At which order in the interaction does each density-matrix bound fail? Benzonitrile (C₇H₅N), (8e, 8o)

The model geometry is planar C2v, with these bond lengths in Å: C1–N 1.15; C1–C2 1.41; C2–C3, C2–C7 1.40; C3–C4, C6–C7 1.38; C4–C5, C5–C6 1.39; C3–H1, C7–H5 1.08; C4–H2, C6–H4 1.08; C5–H3 1.08. Angles: N–C1–C2 180°, C7–C2–C3 120°, C4–C3–C2 120°, H1–C3–C2 120°, H2–C4–C3 120°. H is the Coulomb Hamiltonian of 8 electrons in the 8 active orbitals of a ¹A₁ CASSCF/6-31G solution, with 23 inner orbitals (15 a₁, 8 b₂) kept full. The orbitals listed are the canonical Hartree–Fock orbitals of this H. This finite model is defined by its integrals in double precision, and its lower bounds say nothing about the continuum.

Orbitals (C2v labels; main atomic weights):
1 (b₁): π(C–N, C–C); C3/C7 2p 26%, C2 2p 24%, C1 2p 18%
2 (b₁): π(C1–N); N 2p 31%, C1 2p 28%, C4/C6 2p 21%
3 (a₂): π(C3–C4, C6–C7); C3/C7 2p 50%, C4/C6 2p 50%
4 (b₁): π(C–C); C2 2p 28%, C5 2p 28%, C3/C7 2p 15%
5 (b₁): π*(C–N, C–C); C5 2p 28%, C2 2p 23%, C3/C7 2p 23%
6 (a₂): π*(C3–C4, C6–C7); C4/C6 2p 50%, C3/C7 2p 50%
7 (b₁): π*(C–N, C–C); C1 2p 27%, C4/C6 2p 25%, N 2p 23%
8 (b₁): π*(C–N, C–C); C3/C7 2p 24%, C2 2p 23%, C1 2p 20%

The determinant Φ with occupations |22220000⟩ lies at −322.3101 hartree. E is H's lowest singlet eigenvalue, in millihartree (mEh) from there, and −E will be called the correlation energy. Now let F be Φ's Fock operator and H(λ) = F + λ(H − F), with integrals again in double precision. E(λ) is its lowest singlet eigenvalue minus ⟨Φ|H(λ)|Φ⟩. How do the lower bounds on E(λ)/λ² depend on λ?

Energy bounds are rounded outwards (lower ones down, upper ones up). The gaps and percentages that follow come from the printed numbers.

⟨H⟩ is linear in the one- and two-electron density matrices (the moments), so its minimum under conditions that every state obeys is a lower bound, here certified in interval arithmetic. The minimizing moments are called the optimum. With annihilators a, occupations n = a†a and their total N, ⟨B†B⟩ ≥ 0 for any linear combination B of monomials aa (D), a†a† (Q) or a†a (G). For aaa (T1) or a†aa (T2), the three-electron terms cancel in ⟨B†B + BB†⟩ ≥ 0. The moments are spin-invariant, and obey the sum rules ⟨X(N − 8)⟩ = ⟨XS_z⟩ = 0 for X = 1 or a†a.

The orbital energies are −557, −484, −366, −352, 119, 157, 326, 445 mEh. As λ → 0, E/λ² tends to the MP2 energy. In it, moving electrons i,j → a,b gives −c(x² + y² − xy)/Δ, with the repulsion integrals x = (i,a|j,b) and y = (i,b|j,a), the rise Δ in orbital energies, and c = 1, 2 or 4 orderings of the indices. The largest terms are:
3,4 → 5,6: (3,5|4,6) = −39 and (3,6|4,5) = 10, so −4×(39² + 10² + 39×10)/994 = −8.1
3,3 → 6,6: (3,6|3,6) = 80, so −80²/1046 = −6.1
4,4 → 5,5: (4,5|4,5) = 65, so −65²/942 = −4.5
1,4 → 5,8: (1,5|4,8) = −41 and (1,8|4,5) = −28, so −4×(41² + 28² − 41×28)/1473 = −3.6
2,4 → 5,7: (2,5|4,7) = 38 and (2,7|4,5) = 22, so −4×(38² + 22² − 38×22)/1281 = −3.4
2,2 → 7,7: (2,7|2,7) = 63, so −63²/1620 = −2.5
2,4 → 7,8: (2,7|4,8) = 33 and (2,8|4,7) = 25, so −4×(33² + 25² − 33×25)/1607 = −2.2
From unrounded integrals, all terms add up to −61.73 (uncertified).

Bounds on E/λ², from above by the numerically exact full-CI state Ψ, with each gap as a share of that correlation energy. Pauli caps each spin orbital at one electron, and – was not solved. At λ = 2, the lowest state is no longer one that resembles Φ.
λ | weight of Φ | upper | D+Pauli | DQ | DG | DQG | DQG+T1 | DQG+T1+T2
1/32 | 0.99995 | −62.476 | −51039 (81594%) | −249.9 (300%) | −73.15 (17%) | −70.50 (13%) | −63.804 (2.1%) | –
1/16 | 0.99980 | −63.247 | −25699 (40533%) | −248.4 (293%) | −74.10 (17%) | −71.38 (13%) | −64.576 (2.1%) | –
1/8 | 0.9991 | −64.8619 | −13025 (19981%) | −245.6 (279%) | −76.10 (17%) | −73.24 (13%) | −66.203 (2.1%) | −64.8641 (0.0034%)
1/4 | 0.9962 | −68.4165 | −6683 (9668%) | −241.0 (252%) | −80.53 (18%) | −77.42 (13%) | −69.836 (2.1%) | −68.4279 (0.017%)
1/2 | 0.9806 | −77.2204 | −3515 (4452%) | −235.1 (204%) | −91.59 (19%) | −88.04 (14%) | −79.077 (2.4%) | −77.2926 (0.093%)
1 | 0.848 | −107.679 | −1963 (1723%) | −690 (541%) | −127.18 (18%) | −123.55 (15%) | −111.95 (4.0%) | −108.357 (0.63%)
2 | 0.000 | −267.749 | −1312 (390%) | −1047 (291%) | −272.76 (1.9%) | −272.37 (1.7%) | −268.449 (0.26%) | −268.036 (0.11%)
−1/2 | 0.9911 | −52.1266 | −5680 (10797%) | −388 (644%) | −61.37 (18%) | −59.52 (14%) | −53.819 (3.2%) | −52.1604 (0.065%)
−1 | 0.972 | −45.4947 | −3612 (7839%) | −1832 (3927%) | −55.28 (22%) | −53.21 (17%) | −48.00 (5.5%) | −45.6499 (0.34%)
seconds at λ = 1 | – | – | 0.2 | 0.3 | 0.5 | 0.5 | 1.1 | 8.3

If a gap in E goes as λᵖ, then doubling λ multiplies the gap in E/λ² by 2ᵖ⁻².
conditions | λ | p
D+Pauli | 1/32 to 1/16 | 2 + log₂(25635.753/50976.524) = 1.0
DQ | 1/32 to 1/16 | 2 + log₂(185.153/187.424) = 2.0
DG | 1/32 to 1/16 | 2 + log₂(10.853/10.674) = 2.0
DQG | 1/32 to 1/16 | 2 + log₂(8.133/8.024) = 2.0
DQG+T1 | 1/32 to 1/16 | 2 + log₂(1.329/1.328) = 2.0
DQG+T1+T2 | 1/8 to 1/4 | 2 + log₂(0.0114/0.0022) = 4.4
To judge by these couplings: D+Pauli fails already at first order; DQ, DG, DQG and DQG+T1 get the second-order (MP2) term wrong; DQG+T1+T2 has an error that falls much faster than λ².

An eigenvalue is the least value of a condition's mean square over B with coefficients of norm 1. These are uncertified, like the moments below (– if above −10⁻⁵).
λ | 1/8 | 1/4 | 1/2 | 1 | 2 | −1/2 | −1
G at the DQ optimum | −0.012 | −0.047 | −0.16 | −3.0 | −3.0 | −0.29 | −3.0
T1 at the DQG optimum | −0.00011 | −0.00046 | −0.0024 | −0.017 | −0.19 | −0.0012 | −0.0036
T2 at the DQG optimum | −0.00021 | −0.00096 | −0.0045 | −0.023 | −0.25 | −0.0019 | −0.0049

At λ = 1/4, the DQ optimum violates G, for example on orbitals 3 [π(C3–C4, C6–C7)] and 4 [π(C–C)]. Take B₁ = a†₃↑a₄↓ and B₂ = a†₄↑a₃↓.
rounded mean of | Ψ | DQ
B₁†B₁ = (1−n₃↑)n₄↓ = n₄↓ − n₃↑n₄↓ | 0.0011 | −0.0002
B₂†B₂ = n₃↓(1−n₄↑) = n₃↓ − n₃↓n₄↑ | 0.0011 | −0.0002
B₁†B₂ = a†₄↓a₃↑a†₄↑a₃↓ = −a†₄↑a†₄↓a₃↓a₃↑ | −0.0005 | −0.0034
The last column's −0.0002 for B₁ is already impossible, and the cross term makes it worse. For B = B₁ + B₂, ⟨B†B⟩ = −0.0002 − 0.0002 − 2×0.0034 = −0.0072, against 0.0012 in Ψ.

At λ = 1/4, the DQG optimum violates T1, for example on orbitals 3 [π(C3–C4, C6–C7)], 4 [π(C–C)] and 7, 8 [π*(C–N, C–C)]. Take B₁ = a₇↑a₄↑a₃↑ and B₂ = a₈↑a₄↑a₃↑ (braces are anticommutators).
rounded mean of | Ψ | DQG
{B₁†, B₁} = n₃↑n₄↑n₇↑ + (1−n₃↑)(1−n₄↑)(1−n₇↑) = 1 − n₃↑ − n₄↑ − n₇↑ + n₃↑n₄↑ + n₃↑n₇↑ + n₄↑n₇↑ | 0.00060 | 0.00036
{B₂†, B₂} = n₃↑n₄↑n₈↑ + (1−n₃↑)(1−n₄↑)(1−n₈↑) | 0.00043 | 0.00014
{B₁†, B₂} = [n₃↑n₄↑ − (1−n₃↑)(1−n₄↑)]a†₇↑a₈↑ = −(1 − n₃↑ − n₄↑)a†₇↑a₈↑ | −0.00016 | −0.00034
In the last column the cross term's size exceeds the Cauchy–Schwarz limit √(0.00036×0.00014) = 0.00022. For B = B₁ + B₂, ⟨B†B + BB†⟩ = 0.00036 + 0.00014 − 2×0.00034 = −0.00018, against 0.00071 in Ψ.

At λ = 1/4, the DQG optimum violates T2, for example on orbitals 1 [π(C–N, C–C)], 2 [π(C1–N)], 4 [π(C–C)] and 6 [π*(C3–C4, C6–C7)]. Take B₁ = a†₄↓a₆↑a₂↑ and B₂ = a†₄↓a₆↑a₁↑.
rounded mean of | Ψ | DQG
{B₁†, B₁} = n₂↑(1−n₄↓)n₆↑ + (1−n₂↑)n₄↓(1−n₆↑) = n₄↓ − n₂↑n₄↓ + n₂↑n₆↑ − n₄↓n₆↑ | 0.00062 | 0.00046
{B₂†, B₂} = n₁↑(1−n₄↓)n₆↑ + (1−n₁↑)n₄↓(1−n₆↑) | 0.00040 | 0.00010
{B₁†, B₂} = [(1−n₄↓)n₆↑ − n₄↓(1−n₆↑)]a†₂↑a₁↑ = −(n₄↓ − n₆↑)a†₂↑a₁↑ | 0.00017 | 0.00038
In the last column the cross term's size exceeds the Cauchy–Schwarz limit √(0.00046×0.00010) = 0.00021. For B = B₁ − B₂, ⟨B†B + BB†⟩ = 0.00046 + 0.00010 − 2×0.00038 = −0.00020, against 0.00068 in Ψ.

At λ = 2, the DQ optimum violates G, for example on orbitals 1 [π(C–N, C–C)], 3 [π(C3–C4, C6–C7)] and 8 [π*(C–N, C–C)]. Take B₁ = a†₁↑a₃↑ and B₂ = a†₈↑a₃↑.
rounded mean of | Ψ | DQ
B₁†B₁ = (1−n₁↑)n₃↑ = n₃↑ − n₁↑n₃↑ | 0.211 | −0.119
B₂†B₂ = n₃↑(1−n₈↑) = n₃↑ − n₃↑n₈↑ | 0.312 | −0.146
B₁†B₂ = −n₃↑a†₈↑a₁↑ | −0.004 | 0.632
The last column's −0.146 for B₂ is already impossible, and the cross term makes it worse. For B = B₁ − B₂, ⟨B†B⟩ = −0.119 − 0.146 − 2×0.632 = −1.529, against 0.531 in Ψ.

At λ = −1, the DG optimum violates Q, for example on orbitals 3 [π(C3–C4, C6–C7)], 4 [π(C–C)], 5 [π*(C–N, C–C)] and 6 [π*(C3–C4, C6–C7)]. Take B₁ = a†₆↑a†₆↓, B₂ = a†₅↑a†₅↓, B₃ = a†₃↑a†₃↓ and B₄ = a†₄↑a†₄↓.
rounded mean of | Ψ | DG
B₁†B₁ = (1−n₆↑)(1−n₆↓) = 1 − n₆↑ − n₆↓ + n₆↑n₆↓ | 0.9868 | 0.9849
B₂†B₂ = (1−n₅↑)(1−n₅↓) = 1 − n₅↑ − n₅↓ + n₅↑n₅↓ | 0.9848 | 0.9835
B₃†B₃ = (1−n₃↑)(1−n₃↓) = 1 − n₃↑ − n₃↓ + n₃↑n₃↓ | 0.0058 | 0.0060
B₄†B₄ = (1−n₄↑)(1−n₄↓) = 1 − n₄↑ − n₄↓ + n₄↑n₄↓ | 0.0052 | 0.0060
B₁†B₂ = a₆↓a₆↑a†₅↑a†₅↓ = a†₅↑a†₅↓a₆↓a₆↑ | 0.0052 | 0.0064
B₁†B₃ = a₆↓a₆↑a†₃↑a†₃↓ = a†₃↑a†₃↓a₆↓a₆↑ | 0.0540 | 0.0590
B₁†B₄ = a₆↓a₆↑a†₄↑a†₄↓ = a†₄↑a†₄↓a₆↓a₆↑ | 0.0384 | 0.0479
B₂†B₃ = a₅↓a₅↑a†₃↑a†₃↓ = a†₃↑a†₃↓a₅↓a₅↑ | 0.0422 | 0.0521
B₂†B₄ = a₅↓a₅↑a†₄↑a†₄↓ = a†₄↑a†₄↓a₅↓a₅↑ | 0.0478 | 0.0533
B₃†B₄ = a₃↓a₃↑a†₄↑a†₄↓ = a†₄↑a†₄↓a₃↓a₃↑ | 0.0050 | 0.0028
For B = B₁ + B₂ − 8B₃ − 7B₄, the last column gives ⟨B†B⟩ = 0.9849 + 0.9835 + 64×0.0060 + 49×0.0060 + 2×0.0064 − 16×0.0590 − 14×0.0479 − 16×0.0521 − 14×0.0533 + 112×0.0028 = −0.2216, against 0.4220 in Ψ.

The DQ gap is 30 times the DG gap with repulsion (λ = 1), and 183 times it with attraction (λ = −1).